Choosing moments to bound the energy of 2,2′-binaphthyl in the Hubbard model

The molecule is C₂₀H₁₄, with the SMILES c1ccc2cc(-c3ccc4ccccc4c3)ccc2c1. Its 20 carbons, numbered in that order, have one π orbital each, and the 23 bonds are 1–2–…–16, 17–18–19–20, 1–20, 4–19, 6–17, 7–16 and 10–15. The Hamiltonian is H = −t Σ hᵢⱼ + U Σ nᵢ↑nᵢ↓, where hᵢⱼ = Σσ (c†ᵢσ cⱼσ + h.c.) hops along a bond. Here t = 1 and U = 4, so energies are in units of t.

E₀ is the lowest energy of this finite lattice model with 20 π electrons. Which of eight families of constraints raise a lower bound on it most cheaply?

Bounds are rounded outwards (lower ones down, upper ones up). Unless stated otherwise, gaps and percentages come from the printed numbers.

The Hückel levels are ±2.420, ±2.270, ±1.886, ±1.509, ±1.336, ±1.280, ±1.133, ±0.859, ±0.664 and ±0.521, so 20 free electrons close a shell below a gap of 1.042, at a total of −27.76. With the interaction, the best determinant found, which breaks spin symmetry with |n↑ − n↓| up to 0.77, gives E₀ ≤ −10.625, and a matrix-product state of bond dimension 200 gives E₀ ≤ −13.049. Their difference, 2.424, serves as the correlation energy.

A ground state makes the matrix ⟨A†B⟩ positive semidefinite for A, B in any list of operators, and has ⟨A†(Σnᵢ − 20)⟩ = 0, so the least ⟨H⟩ under these conditions is a lower bound. The first list has 1, cᵢσ, nᵢ, nᵢ↑nᵢ↓, cᵢ↑cᵢ↓, the spins Sᵢ and their adjoints. Averaging over spin rotations, particle–hole conjugation and the twofold symmetry of H leaves 465 unknown moments, and the bound is −27.756, which up to rounding is no better than dropping the interaction. No state has the optimal moments found. They make atom 6 empty, single and double with probabilities p₀ = 0.000, p₁ = 1.000 and p₂ = 0.000, for which Cauchy–Schwarz limits √(⟨h₅₆⟩² + ⟨h₆₇⟩² + ⟨h₆,₁₇⟩²) to √(8p₁)(√p₀ + √p₂) = 0.00, yet they have √(1.342² + 0.750² + 1.114²) = 1.90.

At atom 4 the equations of motion are
  [c₄↑, H] = −c₃↑ − c₅↑ − c₁₉↑ + 4n₄↓c₄↑,
  [n₄↓c₄↑, H] = 4n₄↓c₄↑ − (n₄↓c₃↑ − S⁻₄c₃↓ + c†₃↓c₄↑c₄↓) − (n₄↓c₅↑ − S⁻₄c₅↓ + c†₅↓c₄↑c₄↓) − (n₄↓c₁₉↑ − S⁻₄c₁₉↓ + c†₁₉↓c₄↑c₄↓).
They suggest some of these eight candidates, each taken together with adjoints, spin-rotated images and i ↔ j:
- Hubbard operators: nᵢ↓cᵢ↑ on the 20 atoms
- hops: Σσ c†ᵢσ cⱼσ on the 23 bonds
- spin-flip hops: c†ᵢ↑cⱼ↓ on the 23 bonds
- spin-dressed electrons: Sᶻᵢcⱼ↑ + S⁻ᵢcⱼ↓ on the 23 bonds
- charge-dressed electrons: nᵢcⱼ↑ on the 23 bonds
- assisted hops: Σσ (nᵢ,−σ − ½)c†ᵢσ cⱼσ on the 23 bonds
- three-site density matrices: ρ ⪰ 0 on the 32 connected triples
- stationarity conditions: ⟨[H, A†B]⟩ = 0, true of any eigenstate, for A and B of the form cᵢ↑ or nᵢ↓cᵢ↑

Each round tries every candidate left. The table gives the share of the remaining gap that it closes, and in brackets the moments that it adds. Of those that close at least 2% and a third of the round's largest share, the best per added moment is kept. A row ends when its family is kept, and too large means over 3500 moments. Nothing tried in round 5 reaches 2%, so we stop there. Figures for sets whose bounds aren't printed use unrounded values.

candidate | round 1 | round 2 | round 3 | round 4 | round 5
Hubbard operators | 87% (145)
hops | 44% (471) | 0% (471) | 0% (471) | 0.1% (407) | 0.2% (407)
spin-flip hops | 0.1% (264) | 0% (264) | 8% (264) | 0% (232) | 0% (232)
spin-dressed electrons | 0% (467) | 50% (662)
charge-dressed electrons | 60% (467) | 20% (662) | 3% (1104) | 10% (1024)
assisted hops | 42% (1428) | 0% (1416) | 0% (1416) | 0.1% (1256) | too large
three-site density matrices | 70% (588) | 15% (544) | 18% (464)
stationarity conditions | 0% (190) | 0% (138) | 0.3% (138) | 1% (122) | 1% (122)

round | added | moments | largest block | seconds for the kept set | E₀ ≥ | gap/correlation energy
1 | Hubbard operators | 610 | 20 | 0.3 | −14.990 | 80%
2 | spin-dressed electrons | 1272 | 43 | 1.6 | −14.018 | 40%
3 | three-site density matrices | 1736 | 43 | 5.4 | −13.839 | 33%
4 | charge-dressed electrons | 2760 | 66 | 21 | −13.762 | 29%

The spin-dressed electrons work together with the Hubbard operators: they raise the bound by under 0.001 in round 1, but by 0.972 in round 2. Once the Hubbard operators are in, the gain from three-site density matrices falls from 10.270 to 0.293. Leaving one family out of the final set multiplies its gap by 2.5 (Hubbard operators), 1.85 (spin-dressed electrons), 1.32 (three-site density matrices) and 1.11 (charge-dressed electrons).

Here are some uncertified moments of the optima found, beside the symmetry-averaged trial state's. Spin correlations are left out where the energy needn't fix them yet.

moment | round 1 | round 2 | round 4 | trial state
⟨n₁↑n₁↓⟩ | 0.094 | 0.101 | 0.105 | 0.111
⟨n₂↑n₂↓⟩ | 0.094 | 0.101 | 0.105 | 0.111
⟨n₃↑n₃↓⟩ | 0.088 | 0.098 | 0.103 | 0.109
⟨n₄↑n₄↓⟩ | 0.112 | 0.121 | 0.126 | 0.135
⟨n₅↑n₅↓⟩ | 0.083 | 0.096 | 0.102 | 0.110
⟨n₆↑n₆↓⟩ | 0.109 | 0.118 | 0.123 | 0.129
⟨n₈↑n₈↓⟩ | 0.090 | 0.099 | 0.104 | 0.111
⟨h₁₂⟩ | 1.041 | 0.998 | 0.983 | 0.949
⟨h₁,₂₀⟩ | 1.088 | 1.100 | 1.117 | 1.147
⟨h₂₃⟩ | 1.090 | 1.103 | 1.121 | 1.149
⟨h₃₄⟩ | 0.946 | 0.924 | 0.925 | 0.883
⟨h₄₅⟩ | 0.965 | 0.948 | 0.951 | 0.897
⟨h₄,₁₉⟩ | 0.864 | 0.857 | 0.863 | 0.934
⟨h₅₆⟩ | 0.993 | 1.021 | 1.042 | 1.098
⟨S₁·S₂⟩ | – | −0.350 | −0.301 | −0.268
⟨S₁·S₂₀⟩ | – | −0.410 | −0.380 | −0.384
⟨S₂·S₃⟩ | – | −0.411 | −0.382 | −0.385
⟨S₃·S₄⟩ | – | −0.305 | −0.259 | −0.221
⟨S₄·S₅⟩ | – | −0.317 | −0.270 | −0.226
⟨S₄·S₁₉⟩ | – | −0.257 | −0.197 | −0.227

With the multipliers checked in interval arithmetic, the families kept give −13.762 ≤ E₀ ≤ −13.049. For other values of U, here is the bracket with the first list and Hubbard operators, and the share of it that one more family closes. Families that would need 1800 moments or more in the original model are left out.

U | 1 | 2 | 8 | 16
E₀ ≤ | −23.076 | −19.055 | −7.319 | −3.794
E₀ ≥ | −23.309 | −19.846 | −9.697 | −5.452
hops | 0% | 0% | 0% | 0%
spin-flip hops | 0% | 0% | 0% | 0%
spin-dressed electrons | 50% | 53% | 50% | 54%
charge-dressed electrons | 23% | 22% | 19% | 16%
three-site density matrices | 8% | 10% | 26% | 37%
stationarity conditions | 0% | 0% | 0% | 0%